A waveguide of width 3 with three bulges

x | 0 | 3 | 4 | 8 | 9 | 15 | 18 | 24 | 27 | 29 | 30 | 32 | 34
ceiling | 3 | 5 | 4 | 2 | 4 | 2 | 0 | 4 | 2 | −1 | −4 | −2 | −5
floor | 0 | 0 | −1 | −3 | −2 | −3 | −2 | −1 | −3 | −4 | −6 | −7 | −8

Two hard walls run straight between these heights, and level beyond them. Bound the eigenvalues λₙ of −∇² below the continuum.

Bounds are rounded outwards (lower ones down, upper ones up), and all levels with the potential V are rounded down. Gaps and percentages come from the printed numbers, and those over 300% keep two significant digits.

The continuum's edge is π²/9 = 1.096623. A cross-section of width w costs at least V = π²/w², so the lowest level of −f″ + Vf is a lower bound. Trial states f(x) times the local transverse ground state instead see W = V + (π²(a² + ab + b²)/3 + (a − b)²/4)/w², where a and b are the floor's and ceiling's slopes. So every level of −f″ + Wf is an upper bound (Born–Huang).

x | w | a, b | Ww²
0 to 3 | 3 to 5 | 0, 2/3 | 31π²/27 + 1/9 = 11.44
3 to 4 | 5 | −1, −1 | 2π² = 19.74
4 to 8 | 5 | −1/2, −1/2 | 5π²/4 = 12.34
8 to 9 | 5 to 6 | 1, 2 | 10π²/3 + 1/4 = 33.15
9 to 15 | 6 to 5 | −1/6, −1/3 | 115π²/108 + 1/144 = 10.52
15 to 18 | 5 to 2 | 1/3, −2/3 | 10π²/9 + 1/4 = 11.22
18 to 24 | 2 to 5 | 1/6, 2/3 | 43π²/36 + 1/16 = 11.85
24 to 27 | 5 | −2/3, −2/3 | 13π²/9 = 14.26
27 to 29 | 5 to 3 | −1/2, −3/2 | 25π²/12 + 1/4 = 20.81
29 to 30 | 3 to 2 | −2, −3 | 22π²/3 + 1/4 = 72.63
30 to 32 | 2 to 5 | −1/2, 1 | 5π²/4 + 9/16 = 12.90
32 to 34 | 5 to 3 | −1/2, −3/2 | 25π²/12 + 1/4 = 20.81

At the energy edge − κ², the solution that decays on the left starts with f′/f = κ. By Sturm, a level lies lower exactly if f has a node or ends with f′/f < −κ. In unit steps, integrate with each step's least V at κ = 0.86, and with its largest W at κ = 0.77. The integration carries unrounded values.

to x | w there | least V | f′/f | largest W | f′/f
1 | 11/3 | 0.734 | 0.677 | 1.271 | 0.857
2 | 13/3 | 0.526 | 0.510 | 0.851 | 0.661
3 | 5 | 0.395 | 0.364 | 0.609 | 0.466
4 | 5 | 0.395 | 0.295 | 0.790 | 0.510
5 | 5 | 0.395 | 0.257 | 0.493 | 0.330
6 | 5 | 0.395 | 0.235 | 0.493 | 0.240
7 | 5 | 0.395 | 0.221 | 0.493 | 0.185
8 | 5 | 0.395 | 0.212 | 0.493 | 0.148
9 | 6 | 0.274 | 0.104 | 1.326 | 0.716
10 | 35/6 | 0.274 | 0.017 | 0.309 | 0.287
11 | 17/3 | 0.290 | −0.051 | 0.327 | 0.077
12 | 11/2 | 0.307 | −0.107 | 0.348 | −0.081
13 | 16/3 | 0.326 | −0.154 | 0.370 | −0.243
14 | 31/6 | 0.347 | −0.194 | 0.394 | −0.476
15 | 5 | 0.370 | −0.226 | 0.421 | −1.102
16 | 4 | 0.395 | −0.242 | 0.701 | node
17 | 3 | 0.617 | −0.003 | 1.246 | –
18 | 2 | 1.097 | 0.597 | 2.804 | –
19 | 5/2 | 1.579 | 1.035 | 2.963 | –
20 | 3 | 1.097 | 0.889 | 1.896 | –
21 | 7/2 | 0.806 | 0.721 | 1.317 | –
22 | 4 | 0.617 | 0.577 | 0.967 | –
23 | 9/2 | 0.487 | 0.452 | 0.741 | –
24 | 5 | 0.395 | 0.338 | 0.585 | –
25 | 5 | 0.395 | 0.282 | 0.570 | –
26 | 5 | 0.395 | 0.249 | 0.570 | –
27 | 5 | 0.395 | 0.230 | 0.570 | –
28 | 4 | 0.395 | 0.218 | 1.301 | –
29 | 3 | 0.617 | 0.381 | 2.312 | –
30 | 2 | 1.097 | 0.749 | 18.157 | –
31 | 7/2 | 0.806 | 0.690 | 3.225 | –
32 | 5 | 0.395 | 0.432 | 1.053 | –
33 | 4 | 0.395 | 0.329 | 1.301 | –
34 | 3 | 0.617 | 0.436 | 2.312 | –

The first ends above −0.86 with no node, so no level is below 0.3570. The second has a node, so λ₁ ≤ 0.5038. These and finer steps give these levels, where with V only the first is a bound:

step | levels with V | with W
1 | 0.3630, 0.4961, 0.5070, 0.6318, 0.7045, 0.8234, 0.8401, 1.0457 | 0.4891, 0.6716, 0.7668, 0.8711, 1.0597
1/4 | 0.3736, 0.5092, 0.5309, 0.6600, 0.8221, 0.8747, 0.8859, 1.09077 | 0.4692, 0.6549, 0.7303, 0.8195, 1.0053
1/32 | 0.3770, 0.5131, 0.5382, 0.6690, 0.8588, 0.8876, 0.9067 | 0.4641, 0.6498, 0.7213, 0.8067, 0.9903

Cutting off a lead 1.5 widths down with a Robin wall of coefficient κ leaves a tail that costs at least its threshold minus κ². So λₙ is at least the smaller of that and the cut region's n-th level, which finite elements bound by Lehmann–Goerisch. The same functions, with tails that decay at the rate κ, give upper bounds. Binding is the edge minus the upper bound.

n | κ | lower | upper | binding/edge | gap/binding
1 | 0.819 | 0.425718 | 0.425721 | 61.2% | 0.00045%
2 | 0.7126 | 0.588647 | 0.588653 | 46.3% | 0.0012%
3 | 0.6515 | 0.672031 | 0.672037 | 38.7% | 0.0014%
4 | 0.6054 | 0.729969 | 0.729974 | 33.4% | 0.0014%
5 | 0.4324 | 0.909570 | 0.909572 | 17.1% | 0.0011%
6 | 0.1033 | 1.085927 | 1.085929 | 0.98% | 0.019%

Neumann cuts at x = 0 and 34 leave level 7 at or above 1.114, so exactly six levels lie below the edge. Of the binding energies of the first six, in steps of 1/32, V gives 107%, 115%, 132%, 117%, 127% and 2000%, and W gives 94%, 88%, 88%, 79%, 57% and nothing. The stepped V also has one spurious level.